The one-dimensional soft-Coulomb model of H₃

Three electrons on a continuous line repel by w(r) = 1/√(r² + 1), in atomic units. Fixed nuclei of charges 1, 1 and 1 at x = −1.5, 0 and 1.5 attract each with v(x) = −1/√((x + 1.5)² + 1) − 1/√(x² + 1) − 1/√((x − 1.5)² + 1). E is the lowest quartet. Nuclear repulsion is not included.

Bounds, including those on v, orbital energies and Onsager's cost, are rounded outwards (lower ones down, upper ones up). Gaps and the percentage recovered come from the printed numbers.

Cutting the line at ±17 with Neumann conditions can only lower E, and v ≥ −0.178 outside. With one, two or three electrons out there, their repulsion dropped and the rest bounded as below, the energy is at least −2.817 − 0.178 = −2.995, −1.854 − 2 × 0.178 = −2.210 or −3 × 0.178 = −0.534. So a lower bound for |x| < 17 holds on the whole line, up to −2.995.

At the nuclei, v(0) = −1/√3.25 − 1 − 1/√3.25 = −2.109 and v(1.5) = −1/√10 − 1/√3.25 − 1 = −1.871. Inside the cuts, orbitals 1 to 6 have energies of at least −1.854, −1.381, −0.938, −0.630, −0.457, −0.338. Dropping w gives E ≥ −1.854 − 1.381 − 0.938 = −4.173.

Onsager: w is positive definite, so the three electrons with countercharges 0.8, 0.5 and 0.8 at −1.5, 0 and 1.5 have energy ≥ 0, self-terms included. In place of their repulsion, v becomes −0.2/√((x + 1.5)² + 1) − 0.5/√(x² + 1) − 0.2/√((x − 1.5)² + 1), at a cost of ½(3 + 0.8² + 0.5² + 0.8²)w(0) + 0.8w(1.5) + 0.64w(3) ≤ 2.912. The new levels inside the cuts give E ≥ −0.527 − 0.255 − 0.131 − 2.912 = −3.825, recovering 31% of w's effect (about 1.11).

A preliminary trial state gives E ≤ −3.05. Bazley's inequality w ≥ P[P(w + c)⁻¹P]⁻¹P − c holds for any projection P and shift c > 0. If P keeps the orbital products with energy under the cutoff −3.05 + 3c, all others stay at or above −3.05, and a finite matrix gives the bound. Projected singly, the pairs in the orbitals (1,2,3), even or odd under exchange, would trade means for harmonic means:
pair | number | ⟨w⟩ | 1/⟨1/(w + 0.02)⟩ − 0.02
(1,2) odd | 1 | 0.567 − 0.128 ≈ 0.439 | 0.390
(1,3) odd | 1 | 0.463 − 0.050 ≈ 0.413 | 0.361
(2,3) odd | 1 | 0.471 − 0.115 ≈ 0.356 | 0.281
First order is about −4.173 + 0.439 + 0.413 + 0.356 ≈ −2.965. The cutoff −2.99 keeps 17 quartets and gives −3.091. The best trial state's main configurations in the first eight orbitals have these uncertified weights.
orbitals | energy | in that matrix's lowest state | in the best trial state
(1,2,3) | −1.854 − 1.381 − 0.938 = −4.173 | 0.8303 | 0.8000
(1,2,5) | −1.854 − 1.381 − 0.457 = −3.692 | 0.1273 | 0.1411
(1,3,4) | −1.854 − 0.938 − 0.630 = −3.422 | 0.0416 | 0.0545
(2,3,5) | −1.381 − 0.938 − 0.457 = −2.776 | left out | 0.0015
(1,3,6) | −1.854 − 0.938 − 0.338 = −3.130 | 0.0004 | 0.0005
(1,4,5) | −1.854 − 0.630 − 0.457 = −2.941 | left out | 0.0004
(3,4,5) | −0.938 − 0.630 − 0.457 = −2.025 | left out | 0.0003
all others | – | 0.0004 | 0.0017

Rayleigh–Ritz with walls at ±17 gives upper bounds, and gaps are relative to w's effect, 1.11.
c | cutoff | Neumann states | lower | upper | gap | time
0.02 | −2.99 | 17 | −3.091 | −3.056 | 3.2% | 0.14 s
0.2 | −2.45 | 49 | −3.071 | −3.058 | 1.2% | 0.15 s
0.5 | −1.55 | 188 | −3.0640 | −3.0603 | 0.33% | 0.16 s
1 | −0.05 | 791 | −3.06200 | −3.06120 | 0.072% | 0.69 s
At the fixed cutoff −1.55, c = 0.025 gives −3.0679, c = 0.25 gives −3.0653, c = 0.5 gives −3.0640 and c = 0.55 gives only the omitted states' −1.55 − 3 × 0.55 = −3.2. Altogether −3.06200 ≤ E ≤ −3.06120.

Moving the three nuclei gives:
spacings | nuclear repulsion | that plus E
0.5, 0.5 | 2w(0.5) + w(1) = 2.4960 | [−0.8278, −0.8265]
1, 1 | 2w(1) + w(2) = 1.8614 | [−1.3390, −1.3367]
1.5, 1.5 | 2w(1.5) + w(3) = 1.425628 | [−1.63638, −1.63557]
2, 2 | 2w(2) + w(4) = 1.1370 | [−1.8009, −1.7994]
3, 3 | 2w(3) + w(6) = 0.7969 | [−1.94468, −1.94403]
The total falls at each step outwards.